Laser alignment of 2-methylimidazole at 50 GW/cm²

Treat 2-methylimidazole (SMILES Cc1ncc[nH]1) as a rigid rotor with polarizabilities 11.52, 9.41 and 6.2 Å³ along its principal axes of inertia a, b and c (B3LYP/def2-SVPD), in a linearly polarized, nonresonant laser. With no angular momentum about the polarization, a state is a function of the polarization's direction n = (x, y, z) in that frame. In GHz, with L = −i n×∇ on the unit sphere, rounded rotational constants, a coupling of 0.3163 per Å³·GW/cm² and an isotropic shift dropped,

H = 8.88 L_x² + 3.59 L_y² + 2.6 L_z² − 84.1x² − 50.8y².

Ignoring nuclear spin, bound the ground level E, the distance δ to the lowest level that is odd under n → −n, and the alignment ⟨x²⟩. All claims are about this model, not about experiment.

Bounds, including derived ones, are rounded outwards (lower ones down, upper ones up). Percentages come from the printed numbers.

Write X = x², Y = y² and Z = z², so that X + Y + Z = 1. Since ‖(iL_x − w·yz)ψ‖² ≥ 0, L_x² ≥ w(Z − Y) − w²YZ for any real w, and cyclically for the other axes. The choices w = (−0.97, 4.11, −3.14) give

8.88 L_x² ≥ −8.6136(Z − Y) − 8.355192YZ,
3.59 L_y² ≥ 14.7549(X − Z) − 60.642639ZX,
2.6 L_z² ≥ −8.164(Y − X) − 25.63496XY,

so H ≥ U ≈ −61.181X − 50.35Y − 23.369Z − 8.355YZ − 60.643ZX − 25.635XY. A quadratic on a triangle is lowest at a corner, or at a stationary point of an edge or of the inside. The corners give −61.181, −50.350 and −23.369, and the stationary points −63.330 at (0.812, 0, 0.188), −63.318 at (0.711, 0.289, 0) and −63.338 at (0.771, 0.113, 0.116). Hence E ≥ −63.34, where the potential alone gives −84.1.

The table shows what each square is worth, with the other w's optimized again. If the w's add to zero, U is the local energy of the exponential of a quadratic form, as in Barta's method. Slack is the distance to the best upper bound below, −60.8743554, relative to the zero-point energy 23.2.

choice | bound | slack
all three free | −63.34 | 11%
sum zero: (−0.97, 4.1, −3.13) | −63.34 | 11%
without 8.88 L_x² | −63.86 | 13%
without 3.59 L_y² | −72.4 | 50%
without 2.6 L_z² | −67.68 | 29%

Here the third free parameter gains almost nothing over Barta's form.

From above, |x|³ has ⟨x²⟩ = 7/9 and energy 6.19·9/5 − 84.1·7/9 − 50.8/9, so E ≤ −59.91, too high by 4.2% of the zero-point energy. To converge, keep the spherical harmonics of one parity up to degree J (Ritz's upper bound), and among the rest replace the potential by −84.1. That lowers H and leaves only degree J + 2 coupled, while higher degrees lie above 2.6(J + 4)(J + 5) − 84.1.

J (even, odd) | E | odd level | δ | time
0, 1 | [−77, −44] | [−67, −54] | [−23, 23] | 10 ms
2, 3 | [−62.0, −59.4] | [−60.72, −60.27] | [−1.4, 1.8] | 10 ms
4, 5 | [−60.887, −60.835] | [−60.5773, −60.5719] | [0.257, 0.316] | 10 ms
6, 7 | [−60.87441, −60.87403] | [−60.576330, −60.576303] | [0.29770, 0.29811] | 20 ms
8, 9 | [−60.8743567, −60.8743554] | [−60.576326186, −60.576326127] | [0.298029, 0.298031] | 30 ms

This passes the three squares at J = 2. Without the laser δ would be 6.19, so it is now 0.048 of that. E is concave in the coefficient 84.1 of −x², with slope −⟨x²⟩. It is at least −60.2762 at 83.3 and −61.4745 at 84.9, and at most −60.8743 midway. So (−60.2762 + 60.8743)/0.8 ≤ ⟨x²⟩ ≤ (−60.8743 + 61.4745)/0.8, and the a axis of 2-methylimidazole has 0.7476 ≤ ⟨x²⟩ ≤ 0.7503. The last Ritz state has means (0.749, 0.141, 0.11) for (X, Y, Z), uncertified.

Gaps and ratios use the printed bounds unless stated. Intermediate decimals and uncertified values are each rounded from full precision.